Second-order bounds on the S–H midpoint density in HSF

HSF lies in the yz plane, with z pointing from S to F and H on the +y side. It has S–H = 1.36 Å, S–F = 1.65 Å and ∠HSF = 96°. Ĥ is the Coulomb Hamiltonian of 8 electrons (18 more are frozen) in 7 orbitals: 2a″² 9a′² 10a′² 3a″² of Hartree–Fock (RHF) in cc-pVDZ, and the span of their 3 most occupied MP2 natural virtuals. Its rounded integrals define a finite-basis problem, not the continuum one. Energies are in Eh, with totals counted from E(RHF) = −497.505 Eh. The Fock levels are 2a″ −0.675 (91% on F), 9a′ −0.652 (74% on F), 10a′ −0.518 (59% on S), 3a″ −0.394 (91% on S), 11a′ 0.353 (69% on S), 12a′ 0.456 and 4a″ 1.132. Percentages are uncertified weights of orbitals on atoms and, below, of vectors in excitations i → a of the RHF determinant (only the largest are listed).

ψ is the lowest of 254 ¹A′ states (in Cs), and A is the S–H midpoint density, the density of all electrons halfway between those nuclei (in a₀⁻³). Operators are projected on these states. Enclose ⟨A⟩ in ψ with a width quadratic in the error of the trial states φ: Ritz vectors in the Hartree–Fock determinant's Krylov spaces. A sharp floor under the second level may be used. Bounds are rounded outwards. Widths are taken from the printed bounds; other table entries, intermediate steps and diagnostics use unrounded values.

As exceptions, shares of the width and ratios quoted in the text come from the printed numbers. The bound s on the sine of φ's angle to ψ is rounded up.

The one-electron matrix of A has the rounded eigenvalues 0 (×6), 0.03559, and the frozen electrons add 0.14489. Filling the unrounded ones from either end with 4 pairs gives A₋ = 0.1448 ≤ A ≤ A₊ = 0.2161. The second ¹A′ level (79% 10a′ → 11a′), rounded down, is β = 0.475. A verified Cholesky factorization of Ĥ − β plus a rank-one term proves that only ψ lies below it (this step needs the whole matrix, and is not timed below). Let E and a be the means in φ, r = (Ĥ − E)φ, σ = ‖r‖ and f = (A − a)φ. By Temple and Eckart, the sine of φ's angle to ψ is at most s = σ/√(σ² + (β − E)²).

For x ⊥ φ, subtracting [Ĥ, |x⟩⟨φ| − |φ⟩⟨x|] from A leaves ⟨A⟩ unchanged since ψ is an eigenstate (the hypervirial theorem). In φ, the mean becomes a′ = a − 2⟨r, x⟩ and the spread ρ = ‖f − Kx‖, where K is Ĥ − E projected off φ. Splitting ψ along and across φ then puts ⟨A⟩ between a′ ∓ 2sρ + s²(A∓ − a′ ∓ 2σ‖x‖), and solving Kx ≈ f removes the term linear in s.

Krylov 6 has E = −0.0471 and σ = 0.008481, so s = 0.008481/√(0.008481² + 0.5221²) ≈ 0.0163. It has a = 0.2138485, ‖f‖ = 0.008761 and ⟨r, f⟩ = 3.83×10⁻⁶. On f, K has mean 0.87936 and root mean square 0.96337, so the best multiple is x = (0.87936/0.96337²) f = 0.947 f, with ρ = 0.008761×√(1 − (0.87936/0.96337)²) ≈ 0.00358. With x minimizing ρ among m vectors f, Kf, …:
m | ms | ρ | ‖x‖ | a′ | 2sρ | lower | upper
0 | – | 0.00876 | 0 | 0.2138485 | 0.000285 | 0.21354 | 0.21414
1 | 0.7 | 0.00358 | 0.00830 | 0.2138412 | 0.000116 | 0.21370 | 0.21396
2 | 3 | 0.00163 | 0.0106 | 0.2138329 | 5.29×10⁻⁵ | 0.21376 | 0.21389
4 | 5 | 0.000514 | 0.0115 | 0.2138270 | 1.67×10⁻⁵ | 0.213792 | 0.213845
8 | 7 | 5.07×10⁻⁵ | 0.0116 | 0.2138215 | 1.65×10⁻⁶ | 0.213801 | 0.213824
16 | 10 | 2.00×10⁻⁷ | 0.0117 | 0.2138212 | 6.50×10⁻⁹ | 0.213802 | 0.213822

At m = 16 the bounds are 0.2138212 − 6.50×10⁻⁹ − 0.000264×(0.06902 + 0.00020) and 0.2138212 + 6.50×10⁻⁹ + 0.000264×(0.00228 + 0.00020). The two terms in ρ are then 0.065% of the width, against 95% at m = 0. The last x is 36% 10a′ → 11a′, 34% 10a′ → 12a′ and 12% 9a′ → 11a′, and its largest contributions to a′ − a are −4.4×10⁻⁵ (10a′ → 11a′), 2.3×10⁻⁵ (10a′ → 12a′) and −1.9×10⁻⁵ (9a′ → 11a′).

Diagonalization gives 0.2138188, from which these errors are counted. Each row uses the first m within 15% of its best width (before clipping to A's range), and the last column divides its width by 0.000329, the distance from RHF's 0.214148 to the uncertified true 0.213819 (A₋ or A₊ marks a bound no better than that):
φ | dimension | σ | s | error of a | of the last a′ | width at m = 0 | m used | lower | upper | relative width
RHF | 1 | 0.310 | 0.546 | 0.00033 | 0.00031 | 0.032 | 2 | 0.189 | A₊ | 82
Krylov 2 | 2 | 0.107 | 0.204 | 0.00021 | 7.1×10⁻⁵ | 0.0084 | 4 | 0.2107 | 0.2143 | 11
Krylov 4 | 4 | 0.0244 | 0.0467 | 5.7×10⁻⁵ | 8.2×10⁻⁶ | 0.0018 | 8 | 0.21367 | 0.21384 | 0.52
Krylov 6 | 6 | 0.00848 | 0.0163 | 3.0×10⁻⁵ | 2.4×10⁻⁶ | 0.00060 | 16 | 0.213802 | 0.213822 | 0.061
Krylov 8 | 8 | 0.00363 | 0.00695 | 1.3×10⁻⁵ | 2.0×10⁻⁷ | 0.00026 | 16 | 0.2138156 | 0.2138192 | 0.011
Krylov 12 | 12 | 0.000214 | 0.000411 | 7.5×10⁻⁷ | <10⁻⁸ | 1.5×10⁻⁵ | 16 | 0.2138187 | 0.2138189 | 0.00061

From Krylov 2 to Krylov 12, s falls 500-fold, the plain width 560-fold and the corrected one 18000-fold. The RHF value, 0.21414793, is first excluded by Krylov 4, and Krylov 12 proves that correlation in this space lowers ⟨A⟩ by 0.0003290 to 0.0003293 a₀⁻³. Of the uncertified shift, −0.000329, changes of occupation (chiefly 9a′ −0.021, 10a′ −0.012, 11a′ +0.021, 12a′ +0.020 and 4a″ +0.012) supply −0.000468. The other 0.000139 is off-diagonal, A_pq times the density matrix, with its largest terms from 9a′–10a′ (2×0.0147×0.00562 ≈ 0.00017), 10a′–11a′ (2×0.00303×(−0.0218) ≈ −0.00013) and 10a′–12a′ (2×0.00404×0.0145 ≈ 0.00012).

Changing S–F from 1.65 Å, with new orbitals, Krylov 12 gives:
S–F | RHF | range | s | m | ρ | a′ | lower | upper
1.40 Å | 0.21283 | [0.1155, 0.2132] | 0.00039 | 16 | 1.3×10⁻⁷ | 0.2124131 | 0.2124130 | 0.2124131
1.90 Å | 0.2152 | [0.157, 0.222] | 0.0018 | 16 | 4.7×10⁻⁷ | 0.2150709 | 0.2150707 | 0.2150710
2.20 Å | 0.21656 | [0.1913, 0.224] | 0.018 | 16 | 2.3×10⁻⁶ | 0.216283 | 0.216275 | 0.216286
2.60 Å | 0.21797 | [0.21607, 0.21943] | 0.080 | 16 | 2.2×10⁻⁶ | 0.217939 | 0.217926 | 0.217949

So ⟨A⟩ rises at each step from 1.40 Å to 2.60 Å.